An electron in a layer with a Coulomb-like wall potential and a magnetic field: Temple and Lehmann bounds

In effective atomic units, H = −½ d²/dz² − 1/z + 0.125z² acts in the 1D continuum region 0 < z < 4, with ψ = 0 on both walls. A magnetic field B = 0.5 lies in the plane of the walls, and the momentum along them centres its parabola at z = 0. Enclose E, the second level.

Bounds, including intermediate ones, are rounded outwards (lower ones down, upper ones up). Gaps and percentages come from the printed numbers.

If E < ρ ≤ E₃, the third level, then (H − E)(H − ρ) ≥ 0. That gives Temple's E ≥ ⟨H⟩ − variance/(ρ − ⟨H⟩) whenever ⟨H⟩ < ρ. The term 0.125z² is at least 0. Removing the wall at z = 4 lowers every level, to the Coulomb level n = 3, so E₃ ≥ −1²/(2·3²) ≥ −0.05556. A share 0.42 of the kinetic energy holds −1/z above its level n = 1, −0.5/0.42. The other 0.58 sees the empty cavity, whose third level exceeds 2.775, so E₃ ≥ 0.58·2.775 − 0.5/0.42 ≥ 0.4190. The tangent 1/z ≤ (1/8)/z² + 2 turns the empty cavity's Bessel order 1/2 into 0. That function's third positive zero exceeds 8.653, so E₃ ≥ 8.653²/32 − 2 ≥ 0.3398. For a higher floor, a polynomial with two nodes whose local energy Hψ/ψ is proved to exceed 2.58 shows that E₃ does too. Rounding down, take ρ = 2.5.

Put z = 4x and write ψ = f(x). On 0 < x < 1,
  Hf = [−x f″ − (8 − 64x³)f]/(32x).
The measure is dx, and f needs f(0) = 0 and f(1) = 0. The first three basis functions are
  f₁ = x − x²,  Hf₁ = −3/16 + (1/4)x + 2x³ − 2x⁴
  f₂ = x² − x³,  Hf₂ = −1/16 − (1/16)x + (1/4)x² + 2x⁴ − 2x⁵
  f₃ = x³ − x⁴,  Hf₃ = −(3/16)x + (1/8)x² + (1/4)x³ + 2x⁵ − 2x⁶
i, j | ⟨fᵢ, fⱼ⟩ | ⟨fᵢ, Hfⱼ⟩ | ⟨Hfᵢ, Hfⱼ⟩
1, 1 | 1/30 | 29/3360 | 1679/80640
1, 2 | 1/60 | 59/6720 | 2671/161280
2, 2 | 1/105 | 1/126 | 13339/887040
1, 3 | 1/105 | 139/20160 | 23411/1774080
2, 3 | 1/168 | 127/20160 | 743/55440
3, 3 | 1/252 | 29/5544 | 37607/2882880

The 2×2 secular equation 5376ε² − 7328ε − 1163 = 0 has roots −0.14358 and 1.5067 (rounded up), so E ≤ 1.5067. Lehmann's vector, which maximizes the Temple bound, is near
  f = f₁ − 3f₂ = x − 4x² + 3x³,
  Hf = (7/16)x − (3/4)x² + 2x³ − 8x⁴ + 6x⁵,
with ⟨H⟩ = 23/16 ≈ 1.438 and variance 0.9152. Subtracting 0.9152/1.062 ≈ 0.862 gives E ≥ 0.576.
The 3×3 secular equation 50688ε³ − 209184ε² + 128328ε + 45581 = 0 has roots −0.24848, 1.1074 and 3.2680 (rounded up), so E ≤ 1.1074. Lehmann's vector is near
  f = 4f₁ − 15f₂ + 9f₃ = 4x − 19x² + 24x³ − 9x⁴,
  Hf = 3/16 + (1/4)x − (21/8)x² + (41/4)x³ − 38x⁴ + 48x⁵ − 18x⁶,
with ⟨H⟩ = 3307/2816 ≈ 1.174 and variance 0.1632. Subtracting 0.1632/1.326 ≈ 0.123 gives E ≥ 1.051.

More polynomials close the gap, which is given relative to Δ = E₃ − E ≈ 1.51:
functions | Ritz upper | Temple with Ritz's vector | Lehmann lower | gap/Δ | seconds
2 | 1.51 | 0.44 | 0.57 | 0.62 | 0.003
3 | 1.108 | 0.916 | 1.053 | 0.036 | 0.003
4 | 1.095 | 0.960 | 1.057 | 0.025 | 0.005
5 | 1.0837 | 1.0564 | 1.0798 | 0.0026 | 0.006
7 | 1.08208 | 1.08112 | 1.08178 | 2.0e-4 | 0.01
9 | 1.0820524 | 1.0820453 | 1.0820501 | 1.5e-6 | 0.02
12 | 1.08205231939 | 1.08205231756 | 1.08205231890 | 3.2e-10 | 0.03

The lower bound that each floor gives, with three functions:
floor | ρ | Lehmann
free atom | −0.05556 | no bound
shared kinetic energy | 0.419 | no bound
inverse-square tangent | 0.3398 | no bound
local energy | 2.58 | 1.0600
At ρ = 2.5, raising the lower bound from 1.053 to 1.08205231890 closes 53% of the 3-function gap.

Local-energy bounds on the same level with ∂ψ/∂z = −σψ at z = 4:
σ | lower | upper
0 | 0.9628 | 0.9629
0.2 | 0.9789 | 0.9790
2 | 1.0366 | 1.0367
∞ (ψ = 0) | 1.0820 | 1.0821